Extinction rate of a population with threshold infection, gap filling and death by crowding

Each site of an infinite chain is empty (0) or holds a particle (1). Strings of adjacent sites change as follows:
1 → 0 at rate 1
100 → 110, 001 → 011 and 101 → 111 at rate 0.25 each
101 → 111 at rate 2
111 → 101 at rate 0.25
Bound the gap α above the empty state: the supremum of the rates at which the mean particle number decays exponentially from every finite start.

Bounds are rounded outwards (lower ones down, upper ones up). The percentage width comes from the printed bounds.

Let [w] count the occurrences of a pattern w, with * for any site, and let a prime denote the expected rate of change. Empty sites can be eliminated, as in [10] = [1] − [11]. Then
[1]′ = −0.5[1] − 0.5[11] + 1.75[1*1] − 2[111]
[11]′ = 0.5[1] − 2.5[11] + 4[1*1] − 4.5[111]
[1*1]′ = 0.5[11] − 2[1*1] − 0.5[111] + 0.5[1**1] + 1.5[1*11] + 1.5[11*1] − 4[1111]
[111]′ = 0.5[11] + 2.25[1*1] − 6[111] + 2[1*11] + 2[11*1] − 4.5[1111]

Lower bounds. These equations need not close. It is enough to find a combination F, at least a multiple of the particle number, with F′ ≤ −γF in every finite configuration; then α ≥ γ.
- F = [1] has F′ = −0.5[1] − 0.5[11] + 1.75[1*1] − 2[111]. On the configurations 1, 11, 101, 111, 1001, 1011, 1101, 1111, −F′/F is 0.50, 0.75, −0.38, 0.92, 0.50, 0.08, 0.08, 1.00. In general −F′ + 1.25F = 2.25[11] + 1.75[001] + 0.25[111] ≥ 0, which does not show decay.
- F = 100[1] − 39[11] = 61[1] + 39[01] has F′ = −69.5[1] + 47.5[11] + 19[1*1] − 24.5[111]. On the configurations 1, 11, 101, 111, 1001, 1011, 1101, 1111, −F′/F is 0.70, 0.57, 0.60, 0.54, 0.70, 0.54, 0.54, 0.52. In general −F′ − 0.45F = 0.025[1] + 19[001] + 5.475[010] + 0.025[111] ≥ 0, so α ≥ 0.45.
- F = 100[1] − 27[11] + 17[1*1] − 15[111] = 75[1] + 23[01] + 2[010] + 17[101] has F′ = −63.5[1] + 18.5[11] − 0.75[1*1] + 3[111] + 8.5[1**1] − 4.5[1*11] − 4.5[11*1] − 0.5[1111]. On the configurations 1, 11, 101, 111, 1001, 1011, 1101, 1111, −F′/F is 0.64, 0.63, 0.59, 0.61, 0.59, 0.58, 0.58, 0.60. In general −F′ − 0.53F = 0.275[1] + 1.725[001] + 2.725[111] + 8.5[0001] + 4[0011] + 1.965[0101] + 2.035[1100] + [1111] ≥ 0, so α ≥ 0.53.

Upper bounds. Ending the process once its particles span more than 3 sites only speeds the decay. The shapes 1, 11, 101, 111 then have the generator G = [[−1.5,0.5,0,0], [2,−2.5,0,0.5], [2,0,−4.75,2.25], [0,2,1.25,−3.75]]. The vector f = (9, 14, 12, 14) has −Gf = (6.5, 10, 7.5, 9.5) ≤ 0.723f, so α ≤ 0.723. Widths 2, 4, 6, 9, 12 with f optimized give 0.882, 0.658, 0.6285, 0.62437, 0.62421 (the last in 4 s).

An F with F′ ≥ −γF likewise gives α ≤ γ. Linear programs over the patterns up to each length, verified in integers, give:
length | α ≥ | α ≤ | seconds
1 | fails (≈ −1.3) | 1.25 | 0.2
2 | 0.450 | 0.661 | 0.2
3 | 0.552 | 0.6275 | 0.2
4 | 0.595 | 0.62458 | 0.2
5 | 0.613 | 0.62425 | 0.3
6 | 0.6206 | 0.62421 | 0.7
8 | 0.62380 | 0.62420 | 16

So 0.62380 ≤ α ≤ 0.62420, a width of 0.064% of the upper bound. Of the lengths tried, 2 is the first to prove exponential extinction.